A donor with 41 nuclei, in a field

An electron spin 1/2 has H = 500 Sᶻ + Σ A S·I (model values, MHz) with 1 × ²⁰⁹Bi (I = 9/2, A = 60), 4 × ²⁹Si (I = 1/2, A = 24), 12 × ²⁹Si (I = 1/2, A = 20) and 24 × ²⁹Si (I = 1/2, A = 3). Bound the lowest energy E at M = Sᶻ + Σ Iᶻ = −10, 0 and 17.

Bounds are rounded outwards (lower ones down, upper ones up), and the pieces' minima and the coefficients in Hψ/ψ are rounded down. Gains and percentages come from the printed bounds.

A star of bonds has no sign problem, so by Perron–Frobenius each group's total spin K is maximal in the lowest state, K = (9/2, 2, 6, 12). Give each a piece A S·K + βSᶻ − μm, with m = Sᶻ + Kᶻ. These sum to H − μM if Σβ = 500 + 3μ, and then E ≥ μM + the sum of their minima. Their lower Breit–Rabi levels are −A/4 − μm − ½√(A²(K+½)² + 2Aβm + β²), or AK/2 ± β/2 − μm in the stretched states m = ±(K+½). With μ = 0, β = (291, 106, 94, 9) gives E ≥ −295.340 − 80.947 − 112.722 − 23.708 = −512.717 at every M.

Barta's bound is E ≥ min Hψ/ψ for any ψ > 0, with the off-diagonal elements made negative. View a group as 2K qubits with n up, and take ψ = Π zⁿ. To the diagonal energy, flip-flops add −Σ|A|z(2K − n)/2 with the electron up, and −Σ|A|n/(2z) with it down.

M = −10. The basis state Sᶻ = −1/2, Kᶻ = (9/2, 2, −4, −12) gives E ≤ −(500 + 60×9/2 + 24×2 − 20×4 − 3×12)/2 = −351. With μ = −10 the minima are:
  A = 60, β = 135, at m = 3: −15 + 30 − ½√(300² + 48600 + 135²) ≥ −183.006
  A = 24, β = 89, at m = −1/2: −6 − 5 − ½√(60² − 2136 + 89²) ≥ −59.439
  A = 20, β = 213, at m = −3/2: −5 − 15 − ½√(130² − 12780 + 213²) ≥ −131.231
  A = 3, β = 33, at m = −25/2 (stretched): 18 − 16.5 − 125 ≥ −123.500
So E ≥ −183.006 − 59.439 − 131.231 − 123.500 + 100 = −397.176. With z = (1.6, 1.3, 0.88, 0.076), Hψ/ψ is at least:
  electron up, Σn = 14: −589.736 + 78n₁ + 27.6n₂ + 18.8n₃ + 1.614n₄, least at (0, 0, 0, 14): −567.14
  electron down, Σn = 15: −13 − 48.75n₁ − 21.231n₂ − 21.364n₃ − 21.237n₄, least at (9, 0, 6, 0): −579.934
So E ≥ −579.934 by Barta. Diagonalizing 886 states certifies [−380.92, −380.91], with ⟨Kᶻ⟩ ≈ (3.52, 0.29, −1.42, −11.96).

M = 0. The basis state Sᶻ = −1/2, Kᶻ = (9/2, 2, 6, −12) gives E ≤ −(500 + 60×9/2 + 24×2 + 20×6 − 3×12)/2 = −451. With μ = −4 the minima are:
  A = 60, β = 257, at m = 4: −15 + 16 − ½√(300² + 123360 + 257²) ≥ −263.296
  A = 24, β = 96, at m = 3/2: −6 + 6 − ½√(60² + 6912 + 96²) ≥ −70.229
  A = 20, β = 81, at m = 11/2: −5 + 22 − ½√(130² + 17820 + 81²) ≥ −84.589
  A = 3, β = 54, at m = −25/2 (stretched): 18 − 27 − 50 ≥ −59.000
So E ≥ −263.296 − 70.229 − 84.589 − 59.000 = −477.114. With z = (1.7, 1.7, 1.7, 1), Hψ/ψ is at least:
  electron up, Σn = 24: −767.6 + 81n₁ + 32.4n₂ + 27n₃ + 3n₄, least at (0, 0, 0, 24): −695.6
  electron down, Σn = 25: −13 − 47.648n₁ − 19.059n₂ − 15.883n₃ − 3n₄, least at (9, 4, 12, 0): −708.664
So E ≥ −708.664 by Barta. Diagonalizing 1298 states certifies [−462.2067, −462.2066], with ⟨Kᶻ⟩ ≈ (4.49, 2.00, 5.99, −11.99).

M = 17. The basis state Sᶻ = −1/2, Kᶻ = (9/2, 2, 6, 5) gives E ≤ −(500 + 60×9/2 + 24×2 + 20×6 + 3×5)/2 = −476.5. With μ = −1.2 the minima are:
  A = 60, β = 245, at m = 4: −15 + 4.8 − ½√(300² + 117600 + 245²) ≥ −268.863
  A = 24, β = 93, at m = 3/2: −6 + 1.8 − ½√(60² + 6696 + 93²) ≥ −73.021
  A = 20, β = 78, at m = 11/2: −5 + 6.6 − ½√(130² + 17160 + 78²) ≥ −98.580
  A = 3, β = 80.4, at m = 9/2: −0.75 + 5.4 − ½√(37.5² + 2170.8 + 80.4²) ≥ −45.453
So E ≥ −268.863 − 73.021 − 98.580 − 45.453 − 20.4 = −506.317. With z = (3.4, 10, 12, 87), Hψ/ψ is at least:
  electron up, Σn = 41: −5957 + 132n₁ + 132n₂ + 130n₃ + 132n₄, least at (9, 4, 12, 16): −569
  electron down, Σn = 42: −13 − 38.824n₁ − 13.2n₂ − 10.834n₃ − 1.518n₄, least at (9, 4, 12, 17): −571.03
So E ≥ −571.03 by Barta. Diagonalizing 255 states certifies [−487.6451, −487.6450], with ⟨Kᶻ⟩ ≈ (4.48, 1.99, 5.98, 5.04).

Each bound's distance from the upper end of E's enclosure, relative to that end's gain below the basis state. The last two bounds optimize a log ψ that is quadratic in the n's:
M | gain | pieces | Barta | quadratic, lower | quadratic, upper
−10 | 29.91 | 54% | 665% | −390.65 (33%) | −380.70 (0.70%)
0 | 11.2066 | 133% | 2199% | −471.64 (84%) | −462.2062 (<0.01%)
17 | 11.145 | 168% | 748% | −493.71 (54%) | −487.6375 (0.067%)